Bazley's bounds for two electrons on a sphere

Two electrons on the surface of a sphere in ℝ³ have H = −½(∇₁² + ∇₂²) + V, with V = 8/r along the chord r, for unit radius. For a radius of 8 bohr the energy is E/64 hartree. E is the third level of symmetry ¹Fᵉ, whose states are functions of r times (ζ₁z₂ − ζ₂z₁)(ζ₁² − ζ₂²), with ζ = x + iy.

Bounds are rounded outwards (lower ones down, upper ones up). Gaps and other percentages come from the printed numbers.

Write the state as f(r) times the free state with orbital momenta 1 and 3. On f, H = 7 + K + V, and means ⟨…⟩ have the weight r⁵(4 − r²)² on [0, 2]. Here Krᵏ = ¼k(k + 10) rᵏ − k(k + 4) rᵏ⁻², so Kr² = −12 + 6r² and Kr⁴ = −32r² + 14r⁴. ⟨Krᵏ⟩ = 0 and ⟨r⟩ = 320/231 give ⟨r²⟩ = 2, ⟨r³⟩ = 1280/429, ⟨r⁴⟩ = 32/7, ⟨r⁵⟩ = 1024/143, ⟨r⁶⟩ = 80/7, ⟨r⁷⟩ = 4096/221, ⟨r⁸⟩ = 640/21 and ⟨r⁹⟩ = 16384/323.

K has eigenfunctions f₀ = 1, f₁ = 1 − (1/2)r² and f₂ = 1 − (7/6)r² + (7/24)r⁴, at 0, 6 and 14, and ⟨f₁²⟩ = ⟨1 − r² + (1/4)r⁴⟩ = 1 − 2 + 8/7 = 1/7 and ⟨f₂²⟩ = ⟨1 − (7/3)r² + (35/18)r⁴ − (49/72)r⁶ + (49/576)r⁸⟩ = 1 − 14/3 + 80/9 − 70/9 + 70/27 = 1/27. If P projects on the first n, Schwarz's inequality gives Bazley's V ≥ P(PV⁻¹P)⁻¹P. K plus this smaller operator is an n × n matrix with all other levels untouched, so its levels are lower bounds. V⁻¹ = r/8 needs
⟨f₀|r|f₀⟩ = ⟨r⟩ = 320/231
⟨f₀|r|f₁⟩ = ⟨r − (1/2)r³⟩ = 320/231 − 640/429 = −320/3003
⟨f₁|r|f₁⟩ = ⟨r − r³ + (1/4)r⁵⟩ = 320/231 − 1280/429 + 256/143 = 192/1001
⟨f₀|r|f₂⟩ = ⟨r − (7/6)r³ + (7/24)r⁵⟩ = 320/231 − 4480/1287 + 896/429 = −64/9009
⟨f₁|r|f₂⟩ = ⟨r − (5/3)r³ + (7/8)r⁵ − (7/48)r⁷⟩ = 320/231 − 6400/1287 + 896/143 − 1792/663 = −3776/153153
⟨f₂|r|f₂⟩ = ⟨r − (7/3)r³ + (35/18)r⁵ − (49/72)r⁷ + (49/576)r⁹⟩ = 320/231 − 8960/1287 + 17920/1287 − 25088/1989 + 12544/2907 = 142400/2909907.
Normalized, V⁻¹ ≈ [[0.1732, −0.03524, −0.004614], [−0.03524, 0.1678, −0.04237], [−0.004614, −0.04237, 0.1652]], which is inverted before rounding.
For n = 3, inverting and adding K gives [[6.0761, 1.4100, 0.5315], [1.4100, 12.6981, 1.7577], [0.5315, 1.7577, 20.5205]], with third eigenvalue 20.943 < 24, so E − 7 ≥ 20.942.

Rayleigh–Ritz in the same functions gives upper bounds. Here are the bounds on E − 7, with gaps relative to V's shift of this level, about 7.22.
n | lower | upper | gap
3 | 20.942 | 22.023 | 15%
4 | 21.162 | 21.250 | 1.2%
8 | 21.2139 | 21.2171 | 0.044%
16 | 21.21643 | 21.21657 | 0.0019%
32 | 21.2165485 | 21.2165536 | 7.1×10⁻⁵%
The last step divides the gap by 0.0019/(7.1×10⁻⁵) ≈ 27 ≈ 2^4.8, and 95% of the rest is the lower bound's, measured from the middle of the final enclosure. Even functions miss the cusp f′(0)/f(0) = 8/5. Inner projections and Rayleigh–Ritz on 8 powers of r, odd ones included (30 ms), give 21.21655332297 ≤ E − 7 ≤ 21.21655332306. Altogether 28.21655332297 ≤ E ≤ 28.21655332306.